Is there a complete gap above band 4 of a body-centred tetragonal lattice with space group I4̄c2?

An atom in the infinite continuum has H = −∇² + V with

V = −5 (sin 2x sin y cos z − sin x sin 2y cos z) − 4 (sin 2x sin y sin z + sin x sin 2y sin z).

The coordinates are the phases bᵢ·r of the conventional cell's reciprocal basis, so ∇² = ∂x² + ∂y² + 1.5∂z², with energies in units of ħ²b₁²/2m. Reciprocal vectors G = (h, j, l) have integer entries with h + j + l even, and |G|² = h² + j² + 1.5l². Bound Δ = min E₅(k) − max E₄(k), over the whole Brillouin zone of the primitive cell.

Bounds are rounded outwards (lower ones down, upper ones up), and squared distances are rounded up. Percentages and bounds on Δ come from the printed numbers, unless marked “before rounding” or “by slope”.

Term by term V ≥ −(5×2 + 4×2) = −18, and subdividing the cell proves V ≥ v = −7.7. Treated as separate oscillators (uncertified), the wells give Δ ≈ 0.20.

well at (in units of π) | per primitive cell | V | curvatures κ | quanta √(2κ) | lowest level
(0.30, 0.70, 0) | 4 | −7.70 | 5.69, 21.3, 23.1 | 3.37, 6.53, 6.80 | 0.65
(0.30, 0.30, 1/2) | 4 | −6.16 | 1.22, 18.5, 20.3 | 1.56, 6.08, 6.37 | 0.85

Symmetry and time reversal leave 1/16 of the zone, a polyhedron with corners Γ = (0, 0, 0), (1/2, 1/2, 0), (1/2, 1/2, 1/2), (1, 0, 0), (1, 0, 1/6) and (0, 0, 5/6), where |k|² ≤ 25/24. Plane waves up to a cutoff give upper bounds. On the rest H(k) ≥ d(G) = (|G| − |k|max)² − 7.7. If every d exceeds 0.7, subtracting Σ V|G⟩⟨G|V/(d − 0.7) over them (Schur) gives a lower matrix, whose levels below 0.7 are lower bounds at every k. Where a coarse search puts the edges, the two matrices give:

G² up to | waves | least d | E₄ at (1/2, 1/2, 0) | E₅ at (1, 0, 0)
6.5 | 35 | (√8 − 1.02)² − 7.7 ≈ −4.4 | ≤ 0.333, no lower bound | ≤ 0.590, no lower bound
10.5 | 71 | (√14 − 1.02)² − 7.7 ≈ −0.3 | ≤ −0.198, no lower bound | ≤ −0.013, no lower bound
18.5 | 159 | (√20 − 1.02)² − 7.7 ≈ 4.2 | [−0.606, −0.476] | [−0.388, −0.280]
28 | 273 | (√30.5 − 1.02)² − 7.7 ≈ 12.6 | [−0.525, −0.507] | [−0.321, −0.308]
40 | 449 | (√42 − 1.02)² − 7.7 ≈ 22.1 | [−0.5161, −0.5150] | [−0.3152, −0.3141]

With 449 waves, the symmetry points and corners show that Δ ≤ −0.314 + 0.517 = 0.203:

k | levels for V = 0 | lower bands, roughly | E₄ | E₅
Γ | 0, 2 (×4) | −1.54, −0.92, −0.53 | [−0.532, −0.530] | [0.118, 0.120]
(1/2, 1/2, 0) | 1/2 (×2), 2 (×4) | −1.27, −1.21, −0.60 | [−0.517, −0.515] | [−0.077, −0.075]
(1/2, 0, 1/2) | 5/8 (×2), 13/8 (×4) | −1.11, −1.11, −0.87 | [−0.871, −0.869] | [0.394, 0.396]
(1/2, 1/2, 1/2) | 7/8 (×4), 23/8 (×8) | −1.03, −1.03, −0.97 | [−0.975, −0.973] | [0.559, 0.562]
(1, 0, 0) | 1 (×4), 3/2 (×2) | −1.11, −1.11, −0.82 | [−0.600, −0.598] | [−0.316, −0.314]
(1, 0, 1/6) | 25/24 (×5) | −1.08, −1.08, −0.83 | [−0.767, −0.765] | [−0.258, −0.256]

In between, use that H(k) − |k|² is affine in k. Cut the domain into eight cells and freeze the four lowest states of each centre. Their top Ritz value is at least E₄ and convex in k, so the corners prove E₄ ≤ −0.067:

corners (worst 6 cells) | top Ritz value there
Γ, (1/2, 1/2, 1/2), (1/2, 0, 1/12), (1/2, 0, 1/2) | −0.067, −0.624, −0.492, −0.756
Γ, (1/2, 1/2, 1/2), (1/2, 0, 1/2), (0, 0, 5/12) | −0.110, −0.708, −0.773, −0.686
Γ, (1/2, 1/2, 0), (1, 0, 0), (1/2, 0, 1/12) | −0.172, −0.304, −0.319, −0.551
Γ, (1/2, 1/2, 0), (1/2, 1/2, 1/2), (1/2, 0, 1/12) | −0.172, −0.354, −0.598, −0.488
(1/2, 0, 1/12), (1/2, 1/2, 0), (1, 0, 0), (1, 0, 1/6) | −0.523, −0.201, −0.504, −0.637
(1/2, 0, 1/12), (1/2, 1/2, 0), (1/2, 1/2, 1/2), (1, 0, 1/6) | −0.495, −0.271, −0.557, −0.572

For E₅, cut the domain afresh, and in each cell add to the lower matrix a large multiple of the projector on the centre's four lowest states. That has rank four, so the least eigenvalue μ is still at most E₅. For any point c, μ − |k − c|² is concave in k, so its least value at the corners bounds the whole cell. With rounded entries this gives E₅ ≥ −0.506, as the worst cell keeps the better bound that the same test gave on a larger cell, from which it was cut:

corners (worst 6 cells) | μ there | c | squared distance to c | least difference | bound kept from a larger cell
Γ, (1/2, 1/2, 0), (1, 0, 0), (1/2, 0, 1/12) | 0.047, −0.118, −0.462, −0.074 | (0.75, 0, 0) | 0.563, 0.313, 0.063, 0.073 | −0.525 | −0.506 on Γ, (1/2, 1/2, 0), (1, 0, 0), (1, 0, 1/6)
(1/2, 0, 1/12), (1/2, 1/2, 0), (1/2, 1/2, 1/2), (1, 0, 1/6) | −0.126, −0.166, 0.376, −0.382 | (0.85, 0.15, 0.12) | 0.148, 0.267, 0.462, 0.049 | −0.433 | –
(1/2, 0, 1/12), (1/2, 1/2, 0), (1, 0, 0), (1, 0, 1/6) | −0.100, −0.106, −0.383, −0.333 | (0.89, 0.11, 0) | 0.175, 0.305, 0.025, 0.066 | −0.411 | –
(1/2, 0, 1/12), (1/2, 1/2, 1/2), (1, 0, 1/6), (1/2, 0, 1/2) | −0.124, 0.392, −0.370, 0.337 | (0.99, 0, 0.16) | 0.249, 0.664, 0.001, 0.414 | −0.373 | –
(0, 0, 5/12), (1/2, 1/2, 1/2), (1/2, 0, 1/2), (0, 0, 5/6) | 0.204, 0.409, 0.343, −0.343 | (0, 0, 5/6) | 0.261, 0.667, 0.417, 0 | −0.343 | –
Γ, (1/2, 1/2, 0), (1/2, 1/2, 1/2), (1/2, 0, 1/12) | −0.020, −0.163, 0.356, −0.100 | (0.34, 0.3, 0.01) | 0.206, 0.066, 0.426, 0.124 | −0.229 | –

Conversely, E₄ ≥ −0.5161 at (1/2, 1/2, 0) and E₅ ≤ −0.3141 at (1, 0, 0), so Δ ≤ 0.2020. The slack is the distance to that, as a share of its size. Now bisect the worst cell repeatedly, each half keeping its parent's bound if that is better. Here the corner values and distances aren't rounded. For comparison, the last column uses only that √(E + 7.7) has slope at most 1 in k, with at least as many cells.

cells | max E₄ ≤ | min E₅ ≥ | Δ ≥ | slack | time | Δ ≥, by slope
3 + 3 | 0.040 | −0.825 | −0.865 | 528% | 1.6 s | −6.530
8 + 8 | −0.067 | −0.506 | −0.439 | 317% | 5.1 s | −5.132
40 + 40 | −0.387 | −0.324 | 0.063 | 69% | 34 s | −2.835
200 + 200 | −0.499 | −0.316 | 0.183 | 9.4% | 180 s | −1.325
800 + 200 | −0.5148 | −0.3152 | 0.1996 | 1.2% | 250 s | −0.628

So 0.1996 ≤ Δ ≤ 0.2020, and the gap is complete. Before rounding, the cutoff's uncertainty in the two levels behind the upper bound makes up 92% of this interval. Discarding the cells whose bounds rule them out puts the minimum within 0.052 of (1, 0, 0), up to symmetry. The oscillator estimate is about 0.99 to 1.0 times the gap.

The same proof at other depths gives:

V scaled by | max E₄ | min E₅ | Δ
0.25 | [1.760, 1.790] | [0.956, 0.957] | [−0.834, −0.803]
0.5 | [1.180, 1.195] | [0.694, 0.698] | [−0.501, −0.482]
0.75 | [0.399, 0.412] | [0.258, 0.260] | [−0.154, −0.139]
1 | [−0.5161, −0.5148] | [−0.3152, −0.3141] | [0.1996, 0.2020]

The gap opens between 0.75 and 1 times this depth.